A particle in a polyiamond of 45 triangles

·· ·· ▲A ·· ▲B ·· ·· ▼C ▲D ▼E ·· ··
·· ▲F ▼G ▲H ▼I ▲J ▼K ▲L ▼M ▲N ▼O ▲P
▲Q ▼R ▲S ▼T ▲U ▼V ▲W ▼X ▲Y ▼Z ▲a ··
▼b ▲c ▼d ▲e ▼f ▲g ▼h ▲i ▼j ▲k ▼l ▲m
·· ·· ·· ▼n ▲o ▼p ▲q ▼r ·· ▼s ·· ··

These equilateral triangles of side 1 are joined along their common edges. Bound the lowest eigenvalue λ₁ of the continuum −∇² with hard walls. Then enclose the next levels.

Bounds are rounded outwards (lower ones down, upper ones up), and the tabulated levels μ are rounded down. Gaps and ratios come from the printed bounds.

The area is 45√3/4, so Faber–Krahn gives λ₁ ≥ 0.9324. Along the three lattice directions, chord lengths ℓ are at most (6, 5, 5) in g; (6, 5, 4) in H, L, M, T, U, W, X, f and h; (6, 4, 4) in I, J, K, N, S, V, Y, Z, d, e, i and j. Each chord costs at least π²/ℓ², |∇ψ|² is 2/3 of the three squared derivatives' sum, and no triangle, listed or not, has a smaller Σ1/ℓ² than the first, so λ₁ ≥ (2π²/3)(1/36 + 1/25 + 1/25) ≥ 0.7091.

Crouzeix–Raviart functions are linear on each triangle and match only at edge midpoints. Their lowest level μ obeys μu = 16u − 4s, where s sums u over the other edges of an edge's two triangles. By Collatz–Wielandt, the largest s/u for any positive u on the 55 inner edges bounds μ from below:

edge | u | s | s/u ≤
AG | 17 | 22 + 41 = 63 | 3.706
BI | 28 | 50 + 54 = 104 | 3.715
CD | 11 | 11 + 29 = 40 | 3.637
DE | 11 | 11 + 29 = 40 | 3.637
DM | 29 | 11 + 11 + 48 + 38 = 108 | 3.725
FG | 22 | 17 + 23 + 41 = 81 | 3.682
FR | 23 | 22 + 20 + 42 = 84 | 3.653
GH | 41 | 17 + 22 + 50 + 63 = 152 | 3.708
HI | 50 | 28 + 41 + 63 + 54 = 186 | 3.720
HT | 63 | 41 + 50 + 63 + 80 = 234 | 3.715
IJ | 54 | 28 + 50 + 47 + 75 = 200 | 3.704
JK | 47 | 54 + 75 + 44 = 173 | 3.681
JV | 75 | 54 + 47 + 88 + 90 = 279 | 3.720
KL | 44 | 47 + 48 + 67 = 162 | 3.682
LM | 48 | 29 + 44 + 67 + 38 = 178 | 3.709
LX | 67 | 44 + 48 + 85 + 73 = 250 | 3.732
MN | 38 | 29 + 48 + 23 + 40 = 140 | 3.685
NO | 23 | 38 + 40 + 7 = 85 | 3.696
NZ | 40 | 38 + 23 + 56 + 32 = 149 | 3.725
OP | 7 | 23 | 3.286
QR | 20 | 23 + 9 + 42 = 74 | 3.700
Qb | 9 | 20 + 11 = 31 | 3.445
RS | 42 | 23 + 20 + 63 + 49 = 155 | 3.691
ST | 63 | 63 + 42 + 49 + 80 = 234 | 3.715
Sd | 49 | 42 + 63 + 29 + 48 = 182 | 3.715
TU | 80 | 63 + 63 + 88 + 83 = 297 | 3.713
UV | 88 | 75 + 80 + 83 + 90 = 328 | 3.728
Uf | 83 | 80 + 88 + 65 + 76 = 309 | 3.723
VW | 90 | 75 + 88 + 85 + 87 = 335 | 3.723
WX | 85 | 67 + 90 + 87 + 73 = 317 | 3.730
Wh | 87 | 90 + 85 + 78 + 71 = 324 | 3.725
XY | 73 | 67 + 85 + 56 + 63 = 271 | 3.713
YZ | 56 | 40 + 73 + 63 + 32 = 208 | 3.715
Yj | 63 | 73 + 56 + 59 + 46 = 234 | 3.715
Za | 32 | 40 + 56 + 20 = 116 | 3.625
al | 20 | 32 + 27 + 13 = 72 | 3.600
bc | 11 | 9 + 29 = 38 | 3.455
cd | 29 | 49 + 11 + 48 = 108 | 3.725
de | 48 | 49 + 29 + 65 + 35 = 178 | 3.709
ef | 65 | 83 + 48 + 35 + 76 = 242 | 3.724
en | 35 | 48 + 65 + 17 = 130 | 3.715
fg | 76 | 83 + 65 + 78 + 57 = 283 | 3.724
gh | 78 | 87 + 76 + 57 + 71 = 291 | 3.731
gp | 57 | 76 + 78 + 28 + 28 = 210 | 3.685
hi | 71 | 87 + 78 + 59 + 40 = 264 | 3.719
ij | 59 | 63 + 71 + 40 + 46 = 220 | 3.729
ir | 40 | 71 + 59 + 19 = 149 | 3.725
jk | 46 | 63 + 59 + 27 + 20 = 169 | 3.674
kl | 27 | 20 + 46 + 20 + 13 = 99 | 3.667
ks | 20 | 46 + 27 = 73 | 3.650
lm | 13 | 20 + 27 = 47 | 3.616
no | 17 | 35 + 28 = 63 | 3.706
op | 28 | 57 + 17 + 28 = 102 | 3.643
pq | 28 | 57 + 28 + 19 = 104 | 3.715
qr | 19 | 40 + 28 = 68 | 3.579

So μ ≥ 16 − 4×250/67 = 72/67, from LX. Liu's bound 1/λ₁ ≤ 1/μ + (0.1893h)² allows for what such functions miss on triangles of side h. With h = 1 it gives λ₁ ≥ 1.034. From above, take a continuous piecewise linear ψ with these values on the lattice with h = 1/2, where dots lie on the wall:

             ·       ·       ·   ·   ·   ·   ·
           ·   ·   ·   ·       ·   0   0   ·
         ·   2   ·   3   ·   ·   ·   2   ·   ·   ·
       ·   4   6   8   9   8   7   6   4   2   0   ·
     ·   4   9  12  14  15  14  12   9   5   ·   ·   ·
   ·   4   8  13  16  18  18  16  13   9   4   ·
 ·   2   6  10  14  18  19  18  15  10   6   3   ·
   ·   2   5   9  14  16  16  14   9   6   3   1   ·
     ·   ·   ·   7  11  12  11   7   ·   2   ·   ·   ·
               ·   4   6   6   4   ·   ·   ·
                 ·   ·   ·   ·   ·       ·

With Σψ² = 6614 and Σψψ′ = 18180 over neighbouring pairs, λ₁ ≤ 32(19842 − 18180)/(19842 + 18180) ≤ 1.399. On finer meshes, the same two methods give:

h | edges | μ | lower | upper | gap/upper | time
1/2 | 245 | 1.2417 | 1.228 | 1.387 | 11% | 20 ms
1/4 | 1030 | 1.2797 | 1.276 | 1.335 | 4.4% | 40 ms
1/8 | 4220 | 1.294 | 1.293 | 1.317 | 1.8% | 0.1 s
1/16 | 17080 | 1.30068 | 1.3004 | 1.3094 | 0.69% | 2.4 s (also bounding λ₂ to λ₉)

The finest mesh also proves λ₂ ≥ ρ = 2.49. For a normalized trial state u of energy Λ < ρ and a field σ with div σ = −Λu, let η² = ∫|σ − ∇u|². Lehmann–Goerisch gives 1/λ₁ ≤ 1/Λ + ρη²/(Λ²(ρ − Λ)).

degree | triangles | η² | lower | upper Λ | gap/upper | time
2 | 180 | 0.0165 | 1.282 | 1.317 | 2.7% | 30 ms
4 | 180 | 0.0042 | 1.2987 | 1.3075 | 0.67% | 50 ms
2 | 348, graded | 0.00223 | 1.3021 | 1.30683 | 0.36% | 40 ms
4 | 516, graded | 1.96×10⁻⁵ | 1.304842 | 1.304884 | 0.0032% | 0.2 s

With λ₆ ≥ 6.31 and five trial states of degree 4, the matrix form of the same bound gives:

level | Liu, h = 1/16 | lower | upper | upper over λ₁'s
2 | 2.492 | 2.50332 | 2.50349 | 1.92
3 | 3.688 | 3.70003 | 3.70027 | 2.84
4 | 4.406 | 4.41962 | 4.41990 | 3.39
5 | 5.549 | 5.5872 | 5.5905 | 4.28